Delsarte–Yudin bounds for 23 particles on the sphere S⁶ with the double-Gaussian potential exp(−r²) − 0.5 exp(−3r²)

N = 23 classical particles lie on the unit sphere in ℝ⁷, and r is the chord between two. The energy E sums exp(−r²) − 0.5 exp(−3r²) over all 253 pairs, and E₀ is its minimum. Particles may coincide.

Bounds are rounded outwards (lower ones down, upper ones up). Gaps and the slack on the trial come from the printed bounds.

Write exp(−r²) − 0.5 exp(−3r²) as f(t), with t = x·y = 1 − r²/2. The zonal polynomials of S⁶ are P₁ = t, P₂ = (7t² − 1)/6, P₃ = (3t³ − t)/2, P₄ = (33t⁴ − 18t² + 1)/16, P₅ = (143t⁵ − 110t³ + 15t)/48, … By the addition theorem, each structure factor S_k = 1 + (2/23) Σ_pairs P_k(t) is a sum of squares. For h = Σ c_k P_k,
E = 264.5 c₀ − 11.5 h(1) + Σ_pairs (f − h) + 11.5 Σ_(k≥1) c_k S_k,
so E₀ ≥ 264.5 c₀ − 11.5 h(1) if h ≤ f and c₁, c₂, … ≥ 0. Numerically f = 0.168 + 0.294 P₁ + 0.194 P₂ + 0.0333 P₃ − 0.0502 P₄ − 0.0601 P₅ − 0.0416 P₆ + … The negative P₄ term rules out h = f.

Linear programs find h, and interval arithmetic proves h ≤ f. The dual optimum (uncertified) gives a particle w partners at each contact point t, and its first negative S_k shows the least degree worth trying next.
degree | t (w) with w ≥ 0.01 | f(t) | lower bound | next S_k ≤ −0.002 (k ≤ 14) | seconds
1 | −0.045 (22) | 0.123 | 31.02 | S₂ = −2.6 | 0.04
2 | −1 (0.4), −0.112 (20), 1 (1.6) | 0.018, 0.108, 0.5 | 34.180 | – | 0.03

The best of 300 descents puts the particles on 14 sites, to within r = 0.02: 9 sites holding 2 and 5 sites holding 1. Pairs of sites lie at t = −0.989 (×5), −0.970 (×2), −0.068 (×10), −0.047 (×20), 0.001 (×20), 0.015 (×4), 0.064 (×20), 0.083 (×10). Its S_k start 0.0026, 0.062, 0.46, 4.3, 0.38, 2.5. Its verified energy gives 34.180 ≤ E₀ ≤ 34.553. Random positions average 42.616, so the correlation energy (the amount that the upper bound saves) is 8.063. Relative to the correlation energy, the gap is 44% at degree 1 and 4.6% at 2.

A short certificate is exactly
h = 0.1509 + 0.241 P₁ + 0.108 P₂,
with h ≤ f proved on 8 subintervals. It has h(1) = 0.4999 against f(1) = 0.5, so E₀ ≥ 34.164. Its slack on the trial is 0.389. From unrounded values, the S_k supply 21.6% of that, including S₂ (19.7%). The table shares out the rest, assigning the trial's pairs to the nearest local minimum of f − h.
t | P₁, P₂ | f | h | pairs | share of slack
−1 | −1, 1 | 0.0183 | 0.0179 | 18 | 6.1%
−0.111 | −0.111, −0.152 | 0.1078 | 0.1077 | 226 | 72.1%
1 | 1, 1 | 0.5000 | 0.4999 | 9 | 0.2%

The same h gives E₀ ≥ 0.07545N² − 0.24995N for every N.
N | lower | trial's sites × occupancy | upper
21 | 28.024 | 7×2 + 7×1 | 28.311
22 | 31.018 | 8×2 + 6×1 | 31.361
23 | 34.164 | 9×2 + 5×1 | 34.553
24 | 37.460 | 10×2 + 4×1 | 37.883
25 | 40.907 | 11×2 + 3×1 | 41.350

Must particles come close? If all pairs have r ≥ r₀, h ≤ f is only needed there, and degree 14 gives E ≥ 34.214 for r₀ = 0.05, E ≥ 34.312 for r₀ = 0.1 and E ≥ 34.611 for r₀ = 0.2. The last exceeds the upper bound, so every ground state has a pair with r < 0.2.